A one-dimensional mixture of three Bose gases and one Fermi gas with contact repulsion

Spinless particles fill an infinite line, with ħ = 1, total density 1 and pair potentials λc δ(x − x′). We bound the ground-state energy per particle, E, at λ = 0.02, 0.1, 1 and 5.

Species | Density | Mass | c with A | c with B | c with C | c with D
A (boson) | 0.6 | 1 | 4 | 3 | 4 | 1
B (boson) | 0.1 | 1 | 3 | 5 | 5 | 0
C (boson) | 0.1 | 1 | 4 | 5 | 5 | 4
D (fermion) | 0.2 | 1 | 1 | 0 | 4 | –

Bounds on E and e(γ) are rounded outwards (lower ones down, upper ones up). Gaps come from the printed numbers.

A Lieb–Liniger gas of density n, inverse mass μ and coupling g has the energy density μn³e(γ)/2, with γ = g/(μn). Here e rises from γ at weak coupling to π²/3, and is enclosed from its integral equation, at the unrounded γ. The lowest state of any symmetry is bosonic, so this is a lower bound for any set of species that share μ and g. Split H into such pieces, where the μ's of those that hold a species add to at most its 1/mass, and the g's of those that hold a pair to at most its λc. The pieces' energies add to a lower bound. Like fermions never meet, so their coupling counts as ∞.

λ | Piece | n | μ | g | γ | e(γ) ≥ | Energy
0.02 | ABC | 0.8 | 0.91 | 0.06 | 0.0824 | 0.07281 | 0.016962
0.02 | ACD | 0.9 | 0.061 | 0.02 | 0.364 | 0.2795 | 0.006215
0.02 | BC | 0.2 | 0.025 | 0.0089 | 1.78 | 0.9712 | 0.000097
0.02 | CD | 0.3 | 0.004 | 0.0111 | 9.25 | 2.254 | 0.000122
0.02 | B | 0.1 | 0.065 | 0.0311 | 4.78 | 1.732 | 0.000056
0.02 | D | 0.2 | 0.935 | ∞ | ∞ | 3.289 | 0.012301
So E ≥ 0.03575. Unused coupling: BC 0.0311, CD 0.0489.
0.1 | ABC | 0.8 | 0.79 | 0.298 | 0.472 | 0.3483 | 0.07044
0.1 | ACD | 0.9 | 0.19 | 0.1 | 0.585 | 0.4168 | 0.02887
0.1 | AB | 0.7 | 0.02 | 0.00182 | 0.130 | 0.1112 | 0.00038
0.1 | CD | 0.3 | 0.02 | 0.102 | 17.0 | 2.641 | 0.00071
0.1 | B | 0.1 | 0.19 | 0.20018 | 10.5 | 2.347 | 0.00022
0.1 | D | 0.2 | 0.79 | ∞ | ∞ | 3.289 | 0.01039
So E ≥ 0.1110. Unused coupling: AA 0.00018, AB 0.00018, AC 0.002, BC 0.202, CD 0.198.
1 | ABC | 0.8 | 0.71 | 3 | 5.28 | 1.814 | 0.3297
1 | ACD | 0.9 | 0.29 | 1 | 3.83 | 1.549 | 0.1637
1 | B | 0.1 | 0.29 | 2 | 69.0 | 3.107 | 0.0005
1 | D | 0.2 | 0.71 | ∞ | ∞ | 3.289 | 0.0093
So E ≥ 0.503. Unused coupling: BC 2, CC 1, CD 3.
5 | ABC | 0.8 | 0.57 | 15 | 32.9 | 2.9249 | 0.4268
5 | ACD | 0.9 | 0.43 | 5 | 12.9 | 2.4819 | 0.3890
5 | B | 0.1 | 0.43 | 10 | 233 | 3.2340 | 0.0007
5 | D | 0.2 | 0.57 | ∞ | ∞ | 3.2898 | 0.0075
So E ≥ 0.824. Unused coupling: BC 10, CC 5, CD 15.

From above, a group of species shares one Lieb–Liniger wavefunction, with μ averaged over its particles and g over its pairs. Groups that overlap are independent, and add the mean field λc n n′ for each two of their species. Separate domains divide the line; n is then the density inside one, and its energy is weighted by its share.

λ | Group | Domain (share) | n | μ | g | γ | e(γ) ≤ | Energy
0.02 | ABC | 1 (1) | 0.8 | 1 | 0.0775 | 0.0969 | 0.084687 | 0.021680
0.02 | D | 1 (1) | 0.2 | 1 | ∞ | ∞ | 3.2899 | 0.013160
Mean field adds 0.004000, so E ≤ 0.03884.
0.1 | AB | 1 (0.88) | 35/44 | 1 | 37/98 | 0.475 | 0.3504 | 0.07760
0.1 | D | 1 (0.88) | 5/22 | 1 | ∞ | ∞ | 3.290 | 0.01699
0.1 | C | 2 (0.12) | 5/6 | 1 | 0.5 | 0.600 | 0.4259 | 0.01479
Mean field adds 0.01364, so E ≤ 0.1231.
1 | AB | 1 (0.88) | 35/44 | 1 | 185/49 | 4.75 | 1.726 | 0.3822
1 | D | 1 (0.88) | 5/22 | 1 | ∞ | ∞ | 3.290 | 0.0170
1 | C | 2 (0.12) | 5/6 | 1 | 5 | 6.00 | 1.919 | 0.0666
Mean field adds 0.1364, so E ≤ 0.603.
5 | AC | 1 (0.76) | 35/38 | 1 | 985/49 | 21.8 | 2.765 | 0.8210
5 | B | 2 (0.24) | 5/12 | 1 | 25 | 60.0 | 3.082 | 0.0268
5 | D | 2 (0.24) | 5/6 | 1 | ∞ | ∞ | 3.290 | 0.2285
So E ≤ 1.077.

Method | λ = 0.02 | λ = 0.1 | λ = 1 | λ = 5
E ≥, pieces of one species (0.03 s per λ) | 0.02609 | 0.0650 | 0.232 | 0.332
E ≥, pieces of up to two species (0.08 s) | 0.03107 | 0.0900 | 0.385 | 0.601
E ≥, pieces of up to three species (0.1 s) | 0.03575 | 0.1110 | 0.503 | 0.824
E ≥, pieces of up to four species (0.1 s) | 0.03575 | 0.1110 | 0.503 | 0.824
E ≤, all independent | 0.03950 | 0.1321 | 0.903 | 3.683
E ≤, one group | 1.64494 | 1.6450 | 1.645 | 1.645
E ≤, all apart | 0.09808 | 0.2580 | 0.927 | 1.424
E ≤, best grouping | 0.03884 | 0.1231 | 0.603 | 1.077
best gap/upper bound | 8.0% | 9.8% | 17% | 23%